Bottom of the lowest band, from local energies, in a tetragonal lattice with space group P4/m

A particle in the infinite continuum has H = −∇² + V, where

V = −2.5 C₁ − 1.5 C₂
C₁ = cos x cos z + cos y cos z
C₂ = cos(2x − y) + cos(x + 2y)

The coordinates are the phases bᵢ·r of the cell's reciprocal basis, so ∇² = ∂x² + ∂y² + 0.75∂z², with energies in units of ħ²b₁²/2m. Reciprocal vectors G = (h, j, l) have integer entries, and |G|² = h² + j² + 0.75l². Bound the least energy E₀, which is measured from V's mean.

Bounds are rounded outwards (lower ones down, upper ones up). Percentages come from the printed numbers.

Term by term, V ≥ v = −(2.5×2 + 1.5×2) = −8. To improve on E₀ ≥ −8, write H = (∇ + ∇S)†·(∇ + ∇S) + ε, with S real and periodic. Here ε = V + ∇²S − |∇S|² is the local energy of exp(−S). The first term is nonnegative and annihilates exp(−S), so min ε ≤ E₀ ≤ max ε (Barta).

Build S from C₁ and C₂. Each symmetrized wave C below has −∇²C = tC, so its coefficient in ∇Cᵢ·∇Cⱼ is that in CᵢCⱼ times (tᵢ + tⱼ − t)/2.

wave | t | size at most
C₁ | 1.75 | 2
C₂ | 5 | 2
C₃ = cos x cos y | 2 | 1
C₄ = cos x cos y cos z | 2.75 | 1
C₅ = cos 2z | 3 | 1
C₆ = cos 2x + cos 2y | 4 | 2
C₇ = cos 2x cos z + cos 2y cos z | 4.75 | 2
C₈ = cos x cos y cos 2z | 5 | 1
C₉ = cos 2x cos 2z + cos 2y cos 2z | 7 | 2
C₁₀ = cos 2x cos 2y cos z | 8.75 | 1
C₁₁ = cos(3x + y) + cos(x − 3y) | 10 | 2
C₁₂ = cos(3x − y) cos z + cos(x + 3y) cos z | 10.75 | 2
C₁₃ = cos(4x − 2y) + cos(2x + 4y) | 20 | 2

C₁² = 1/2 + C₃ + (1/2) C₅ + (1/4) C₆ + C₈ + (1/4) C₉, so |∇C₁|² = 7/8 + (3/4) C₃ + (1/8) C₅ − (1/16) C₆ − (3/4) C₈ − (7/16) C₉
C₁C₂ = C₄ + (1/2) C₇ + C₁₀ + (1/2) C₁₂, so ∇C₁·∇C₂ = 2 C₄ + (1/2) C₇ − C₁₀ − C₁₂
C₂² = 1 + C₁₁ + (1/2) C₁₃, so |∇C₂|² = 5 − (5/2) C₁₃

For S = s₁C₁ + s₂C₂, ε has mean −0.875 s₁² − 5 s₂², and its terms include C₁ times −2.5 − 1.75 s₁ and C₂ times −1.5 − 5 s₂.

The coefficients −10/7 and −0.3 would make ∇²S cancel V. Tuned for a term-by-term estimate, S = −0.3 C₂ gives
ε = −0.45 − 2.5 C₁ + 0.225 C₁₃.
The waves add up to at most 5.450 in size, so E₀ ≥ −5.90.

Tuned for the true minimum, S = −0.85 C₁ − 0.21 C₂ gives
ε = −0.8526875 − 1.0125 C₁ − 0.45 C₂ − 0.541875 C₃ − 0.714 C₄ − 0.0903125 C₅ + 0.04515625 C₆ − 0.1785 C₇ + 0.541875 C₈ + 0.31609375 C₉ + 0.357 C₁₀ + 0.357 C₁₂ + 0.11025 C₁₃.
Subdivision proves −3.58 ≤ ε ≤ 3.0 everywhere.

Since min ε is concave in S, it can be maximized numerically, and then proved by subdivision. The listed waves join S in order of their terms' sizes in the last ε above. The shortfall is measured from the upper end of −2.8680 ≤ E₀ ≤ −2.8679, which Ritz's method and a Schur complement give in 505 fully symmetric functions (the ground state is positive, so it has that symmetry).

waves in S | rounded coefficients of C₁, C₂ | E₀ ≥ | relative shortfall | time
C₁ and C₂ | −0.84, −0.21 | −3.564 | 24% | 0.1 s
+ C₄, C₁₂ | −0.86, −0.29 | −3.328 | 16% | 0.9 s
+ C₃, C₈, C₉ | −1.1, −0.18 | −3.155 | 10% | 2.1 s
+ C₅, C₆, C₇, C₁₀, C₁₁, C₁₃ | −0.91, −0.15 | −3.023 | 5.4% | 0.8 s
+ 13 more from the previous row's ε | −0.99, −0.16 | −2.909 | 1.4% | 1.5 s

Add one wave to C₁ and C₂ and optimize again, for six of the eleven others. C₃ with a rounded coefficient of −0.32 gives E₀ ≥ −3.431 (removing 19% of the shortfall), C₇ with 0.033 gives −3.544 (2.9%), C₈ with 0.083 gives −3.516 (6.9%), C₉ with 0.066 gives −3.393 (25%) and C₁₂ with 0.053 gives −3.329 (34%). C₄ removes little or nothing.

Second-order perturbation theory gives −2.5²×(1/2)/1.75 − 1.5²×1/5 ≈ −2.236, which is provably too high, by about 22% of |E₀|.